Frustrating spins 1/2 on a square cupola

All 12 sites have spin s = 1/2. H = Σ J Sᵢ·Sⱼ over 20 bonds:
J = 2 on 1–2, 1–9, 3–4, 3–10, 5–6, 5–11, 7–8, 7–12
J = 1 on 1–8, 2–3, 4–5, 6–7
J = x on 2–9, 4–10, 6–11, 8–12, 9–10, 9–12, 10–11, 11–12
As x rises from 0, bound the first point x* at which the ground state's total spin changes.

Bounds are rounded outwards (lower ones down, upper ones up), and the intercepts and slopes of the states' lines are rounded up. Percentages come from the printed bounds.

Write H = A + xB. For x ≤ 0, Lieb–Mattis applies to the sublattices {1,3,5,7} and {2,4,6,8…12}, of spins 4×1/2 = 2 and 8×1/2 = 4, so S = 2. Let E be the lowest energy with S = 2, and F that of the other 6 sectors. Certified diagonalization (<0.1 s) gives, at x = 0:
S | multiplets | energy ≥ | slope ⟨B⟩ ≤
0 | 132 | −8.155 | 0.934
1 | 297 | −8.199 | 0.995
2 | 275 | −8.490 | 1.554
3 | 154 | −5.635 | 1.785
4 | 54 | −2.435 | 1.909
5 | 11 | 1.177 | 1.973
The one sector left out has energy ≥ 4.999.

Split B into solvable pieces, with S(…) summing spins:
  S₉·S(2,10) ≥ −(1/2)×(1 + 1) = −1; likewise S₁₀·S(4,11), S₁₁·S(6,12) and S₁₂·S(8,9)
So B ≥ −4×1 = −4. By Weyl, F ≥ −8.199 − 4x while E's state at x = 0 gives E ≤ −8.489 + 1.554x, so x* ≥ 0.29/5.554 ≥ 0.0522.

E and F are concave, so they lie above their chords and below their states' lines ⟨A⟩ + x⟨B⟩. The spin holds while one of E's lines is under F's chords, and has changed once one of F's lines is under E's chords. A coarse scan first finds the spin changed at x = 0.5, so start there.
x = 0.5: E ≥ −7.767 with line −8.42 + 1.31x, and F ≥ −7.903 (S = 0) with line −7.494 − 0.814x.
  −8.42 + 1.31x minus F's chord is −0.221 at 0 and 0.138 at 0.5, so x* ≥ 0.5×0.221/0.359 ≥ 0.30.
  −7.494 − 0.814x minus E's chord is 0.996 at 0 and −0.134 at 0.5, so x* ≤ 0.5×0.996/1.13 ≤ 0.45.
x = 0.4: E ≥ −7.901 with line −8.45 + 1.375x, and F ≥ −7.871 (S = 1) with line −7.87 + 0.001x.
  [0, 0.4] is safe: at worst, at 0.4, −7.900 < −7.871.
  −8.45 + 1.375x minus F's chord is −0.029 at 0.4 and 0.1405 at 0.5, so x* ≥ 0.4 + 0.1×0.029/0.1695 ≥ 0.4171.
  −7.87 + 0.001x minus E's chord is 0.0314 at 0.4 and −0.1025 at 0.5, so x* ≤ 0.4 + 0.1×0.0314/0.1339 ≤ 0.4235.
x = 0.425: E ≥ −7.8663 with line −8.4438 + 1.3591x, and F ≥ −7.8712 (S = 1) with line −7.8577 − 0.0316x.
  −8.4438 + 1.3591x minus F's chord is −0.02916 at 0.4 and 0.0050175 at 0.425, so x* ≥ 0.4 + 0.025×0.02916/0.0341775 ≥ 0.4213.
  −7.8577 − 0.0316x minus E's chord is 0.03066 at 0.4 and −0.00483 at 0.425, so x* ≤ 0.4 + 0.025×0.03066/0.03549 ≤ 0.4216.

So 0.4213 ≤ x* ≤ 0.4216. The width is 0.071% of the lower end, and Weyl's bound reached 12% of that end. To first order in x, S = 1 would cross at (−8.199 + 8.49)/(1.554 − 0.995) ≈ 0.521. Classical spins start to cant near 0.238. Further diagonalization finds a ground state with S = 1 at x = 0.423; S = 0 at x = 0.5, 1, 1.5, 2, 3, 5 and 10.